Lowest level of a dodecomino with free and hard walls

A · · · ·
B C D E F
G H · · ·
I J · · ·
K L · · ·

In the union of these 12 unit squares, a particle has the energy ∫|∇ψ|² + ∮αψ², so that ∂ψ/∂n + αψ = 0 on the boundary. Here α = ∞ (hard, ψ = 0) along the right of A; and α = 0 (free, or Neumann) on every other wall. Bound the lowest eigenvalue λ, in the continuum. How does λ respond to a change of one wall?

Bounds are rounded outwards (lower ones down, upper ones up). Gaps come from the printed bounds.

Along a straight run of squares, the energy per unit probability is at least the lowest level of an interval with the same length and end coefficients.

direction | runs | length | α at the ends | level ≥
along x | A | 1 | 0, ∞ | 2.4674
along x | BCDEF | 5 | 0, 0 | 0
along x | GH, IJ, KL | 2 | 0, 0 | 0
along y | ABGIK | 5 | 0, 0 | 0
along y | CHJL | 4 | 0, 0 | 0
along y | D, E, F | 1 | 0, 0 | 0

No square's two runs are cheaper than B's, so slicing gives only λ ≥ 0.

From above, try a piecewise bilinear ψ with these corner values:

 1  0  ·  ·  ·  ·
 3  0  9 13 15 16
 7  8  9 13 15 16
11 11 11  ·  ·  ·
13 13 13  ·  ·  ·
14 14 14  ·  ·  ·

Summed over A to L, ∫|∇ψ|² = (34 + 238 + 310 + 96 + 24 + 6 + 76 + 40 + 24 + 24 + 6 + 6)/6 = 442/3 and ∫ψ² = (52 + 844 + 1660 + 4404 + 7068 + 8652 + 3118 + 3442 + 5196 + 5196 + 6564 + 6564)/36 = 13190/9. So λ ≤ 663/6595 ≤ 0.1006.

Hersch's method gives each shared edge its own number p, and adds p∫ψ² over that edge to the energy on one side and −p∫ψ² on the other, which changes nothing in total. Each square then separates into intervals with these Robin coefficients at their ends (α at walls), and λ is at least the lowest square's level. The table gives each interval's two coefficients and its ground state, with rounded constants and coordinates measured within the square, and adds up the exact levels, each rounded down.

square | x ends: ground state | y ends: ground state | level ≥
A | (0, ∞): cos(πx/2) | (−1.42, 0): cosh(1.55(1−y)) | 2.4674 − 2.4122 = 0.0552
B | (0, −0.41): cosh(0.687x) | (−0.28, 1.42): sin(0.730(1−y) + 0.47) | −0.4727 + 0.5324 = 0.0597
C | (0.41, −0.18): cos(0.381x − 0.82) | (−0.09, 0): cosh(0.305(1−y)) | 0.1449 − 0.0928 = 0.0521
D | (0.18, −0.11): cos(0.221x − 0.68) | (0, 0): 1 | 0.0490
E | (0.11, −0.05): cos(0.231x − 0.44) | (0, 0): 1 | 0.0534
F | (0.05, 0): cos(0.222(1−x)) | (0, 0): 1 | 0.0491
G | (0, −0.07): cosh(0.268x) | (−0.12, 0.28): cos(0.346y + 0.33) | −0.0717 + 0.1199 = 0.0482
H | (0.07, 0): cos(0.262(1−x)) | (−0.1, 0.09): cosh(0.138(1−y) + 0.78) | 0.0683 − 0.0191 = 0.0492
I | (0, −0.01): cosh(0.100x) | (−0.05, 0.12): cos(0.250y + 0.20) | −0.0101 + 0.0625 = 0.0524
J | (0.01, 0): cos(0.0998(1−x)) | (−0.05, 0.1): cos(0.210y + 0.23) | 0.0099 + 0.0442 = 0.0541
K | (0, 0): 1 | (0, 0.05): cos(0.222y) | 0.0491
L | (0, 0): 1 | (0, 0.05): cos(0.222y) | 0.0491

Hence λ ≥ 0.0482, set by G. Subdividing tightens this. Each row below uses the optimal p on its grid for the lower bound, and Rayleigh–Ritz with piecewise biquadratic functions for the upper one. Graded parts grow as 1:3:5:… from both ends.

parts per side | numbers p | functions | lower | upper | gap/upper | time
1 | 14 | 66 | 0.0510 | 0.0853 | 40% | 8 ms
2 equal | 76 | 228 | 0.0580 | 0.0807 | 28% | 20 ms
4 graded | 344 | 840 | 0.0657 | 0.0761 | 14% | 30 ms
8 graded | 1456 | 3216 | 0.0697 | 0.0743 | 6.2% | 0.1 s
16 graded | 5984 | 12576 | 0.0716 | 0.0736 | 2.7% | 0.8 s

With a single wall changed, the same two methods give these enclosures of λ, for six of the eight walls.

wall | α | lower | upper
left of ABGIK | 0 → ∞ | 0.1516 | 0.1527
right of F | 0 → ∞ | 0.1065 | 0.1091
bottom of KL | 0 → ∞ | 0.1310 | 0.1332
right of HJL | 0 → ∞ | 0.1870 | 0.1918
top of A | 0 → ∞ | 0.0729 | 0.0756
bottom of DEF | 0 → ∞ | 0.1511 | 0.1551